Three strictly correlated electrons in a dot of 10 squares

In the continuous plane, the density ρ is constant on unit squares, listed with their lowest corners: A (1,0) 0.1, B (1,1) 0.15, C (2,1) 0.15, D (0,2) 0.25, E (1,2) 0.2, F (2,2) 0.15, G (0,3) 0.5, H (1,3) 0.35, J (2,3) 0.2, K (0,4) 0.95. Pairs at distance d repel with w = 1/d. V is the least mean repulsion of any plan, a joint distribution of the 3 positions with density ρ.

Bounds on V are rounded outwards (lower ones down, upper ones up). Gaps come from the printed numbers.

With ∫rρ = (3.3, 9.95) and ∫r²ρ = 42.400, the mean d² of a pair is at most about (42.400 − 109.893/3) = 5.769, which would need a fixed centre of mass. As w is falling and convex in d², V ≥ 1.249.

A plan on cell centres becomes a continuous one, with the same distances, when all particles slide together across their cells. This one gives V ≤ 1.686:
probability | cells | d² | repulsion, rounded
0.05 | AGH | 10, 9, 1 | 0.316 + 0.333 + 1.000 = 1.649
0.05 | AHK | 9, 17, 2 | 0.333 + 0.243 + 0.707 = 1.283
0.15 | BHK | 4, 10, 2 | 0.500 + 0.316 + 0.707 = 1.523
0.1 | CGK | 8, 13, 1 | 0.354 + 0.277 + 1.000 = 1.631
0.05 | CHK | 5, 13, 2 | 0.447 + 0.277 + 0.707 = 1.431
0.05 | DHK | 2, 4, 2 | 0.707 + 0.500 + 0.707 = 1.914
0.2 | DJK | 5, 4, 5 | 0.447 + 0.500 + 0.447 = 1.394
0.2 | EGK | 2, 5, 1 | 0.707 + 0.447 + 1.000 = 2.154
0.15 | FGK | 5, 8, 1 | 0.447 + 0.354 + 1.000 = 1.801

For a lower bound, take any plan and round each coordinate up or down at random, independently and without bias, to a mesh of spacing h. That adds a variance of h²/6 on average, so if w″ ≤ κ the repulsion rises by at most κh²/6 for each pair and axis, or κh² in all. Lowering 1/d to (3c² − d²)/(2c³) for d < c makes κ = 2/c³. Whatever the plan, each cell's weight goes equally to its corners, giving node occupations m. So for any potential u on the nodes, the rounded plan costs at least the mesh bound, Σmu + min(repulsion − Σu), minimized over all their configurations. For h = 1 and c = 2.2, with an optimal u rounded:
y = 0, x = 1, 2: m = 0.025, 0.025; u = 0.023, 0
y = 1, x = 1, 2, 3: m = 0.0625, 0.1, 0.0375; u = 0.189, 0.155, 0.069
y = 2, x = 0, 1, 2, 3: m = 0.0625, 0.15, 0.1625, 0.075; u = 0.349, 0.451, 0.362, 0.192
y = 3, x = 0, 1, 2, 3: m = 0.1875, 0.325, 0.225, 0.0875; u = 0.498, 0.651, 0.51, 0.286
y = 4, x = 0, 1, 2, 3: m = 0.3625, 0.45, 0.1375, 0.05; u = 0.531, 0.617, 0.48, 0.226
y = 5, x = 0, 1: m = 0.2375, 0.2375; u = 0.348, 0.425
Rounded down, Σmu is 1.3689 and the minimum is −0.0752, with particles at (1, 0), (1, 4) and (1, 4).

Finer meshes, with upper bounds from sliding plans across cells of side h (the best of which stands for V in gap/V), give
h | nodes | c | mesh bound | κh², rounded up | V ≥ | V ≤ | gap/V | time
1 | 19 | 2.2 | 1.293 | 0.188 | 1.105 | 1.686 | 38% | 0.03 s
1/2 | 57 | 1.7 | 1.433 | 0.102 | 1.331 | 1.553 | 15% | 0.06 s
1/3 | 115 | 1.6 | 1.461 | 0.055 | 1.406 | 1.526 | 7.9% | 0.3 s
1/4 | 193 | 1.5 | 1.477 | 0.038 | 1.439 | 1.517 | 5.2% | 1 s
1/6 | 409 | 1.4 | 1.491 | 0.021 | 1.470 | 1.510 | 2.6% | 11 s

Averages over the finest plan (uncertified):
one electron in | the others' centre | nearest neighbour
A, around (1.5, 0.5) | (0.9, 3.7) | 2.8
B, around (1.5, 1.5) | (0.7, 4.0) | 2.3
C, around (2.5, 1.5) | (0.7, 4.0) | 2.4
D, around (0.5, 2.5) | (1.5, 3.8) | 1.8
E, around (1.5, 2.5) | (0.7, 4.2) | 1.7
F, around (2.5, 2.5) | (0.6, 3.8) | 2.2
G, around (0.5, 3.5) | (1.4, 3.4) | 1.4
H, around (1.5, 3.5) | (0.8, 2.9) | 1.5
J, around (2.5, 3.5) | (0.6, 3.4) | 2.0
K, around (0.5, 4.5) | (1.4, 2.8) | 1.5